Quantum Max Cut on a tree with 7 vertices

On 7 qubits, hᵢⱼ = (1 − SWAPᵢⱼ)/2 projects on a singlet. Bound the top eigenvalue λ of Σ hᵢⱼ over the 6 edges 1–2, 2–3, 2–4, 4–5, 5–6, 6–7.

Bounds are rounded outwards (lower ones down, upper ones up). Percentages come from the printed bounds, and the share of λ that the matching achieves is rounded down.

Any state's score bounds λ from below. A maximum cut, {1,3,4,6} | {2,5,7}, takes every edge, and scores 6/2 as a product state. Singlets on the matching 2–3, 4–5, 6–7 leave 1/4 on the other edges, and score 3 + 3/4 = 3.75.

From above, a star of d edges has Σh ≤ (d+1)/2, so the positive parts of 2⟨h⟩ − 1 form a fractional matching. Its dual, yᵢ + yⱼ ≥ 1 with y = 1 on {2,4,6} (0 elsewhere), gives λ ≤ (6 + 3)/2 = 4.5.

Squares of Hermitian operators are nonnegative, and expand by h² = h and {hᵢⱼ, hᵢₖ} = (hᵢⱼ + hᵢₖ − hⱼₖ)/2.
  (9 − 5(h₁₂ + h₂₃) − 3h₂₄)² = 81 − 45(h₁₂ + h₂₃) − 30h₂₄ − 12.5h₁₃ − 7.5(h₁₄ + h₃₄), weight 21
  (4 − 2h₂₄ − 3h₄₅)² = 16 − 9h₂₄ − 12h₄₅ − 3h₂₅, weight 35
  (6 − 5h₄₅ − 3h₅₆)² = 36 − 27.5h₄₅ − 19.5h₅₆ − 7.5h₄₆, weight 19
  (7 − 3h₅₆ − 6h₆₇)² = 49 − 24h₅₆ − 39h₆₇ − 9h₅₇, weight 24
The weighted sum is ≥ 0, with constant 21×81 + 35×16 + 19×36 + 24×49 = 4121. Dropping non-edges, each coefficient of −h should reach 945:
  1–2, 2–3: 21×45 = 945
  2–4: 21×30 + 35×9 = 945
  4–5: 35×12 + 19×27.5 = 942.5, short by 2.5
  5–6: 19×19.5 + 24×24 = 946.5
  6–7: 24×39 = 936, short by 9
Since h ≤ 1, λ ≤ (4121 + 11.5)/945 < 4.3731.

Diagonalization certifies 4.23167 ≤ λ ≤ 4.23168. Measured from the lower end, the stars are 6.3% off and these squares 3.3%. At level k of a hierarchy, a semidefinite program finds the best sum of squares of degree-k polynomials in Paulis or swaps:
  Pauli level 1 (16 moments): λ ≤ 6.0001, 42% off
  swap level 1 (81 moments): λ ≤ 4.2414, 0.23% off
  Pauli level 2 (81 moments): λ ≤ 4.23218, 0.012% off
  swap level 2 (141 moments, 0.7 s): λ ≤ 4.23168, <0.001% off

Uncertified ⟨h⟩ at swap level 1 (in brackets, the top eigenstate), for one edge of each symmetry class: 0.71 (0.72) on 1–2, 0.51 (0.50) on 2–4, 0.86 (0.86) on 4–5, 0.53 (0.52) on 5–6, 0.91 (0.92) on 6–7.

Total spin 7/2 scores 0. For each lower total spin S, the top eigenvalue, and its bound from swap level 1 with ⟨hS²⟩ = S(S+1)⟨h⟩ imposed:
  S = 5/2, irrep [6,1], dimension 7 − 1 = 6: x/2 ≈ 2.114, where x⁴ − 10x³ + 33x² − 38x + 7 = 0; bound 2.115
  S = 3/2, irrep [5,2], dimension 21 − 7 = 14: 3.709; bound 3.732
  S = 1/2, irrep [4,3], dimension 35 − 21 = 14: 4.232; bound 4.241
Only S = 1/2 has a bound reaching λ.

By the printed squares alone, the matching achieves 3.75/4.3731 ≥ 85.7% of λ.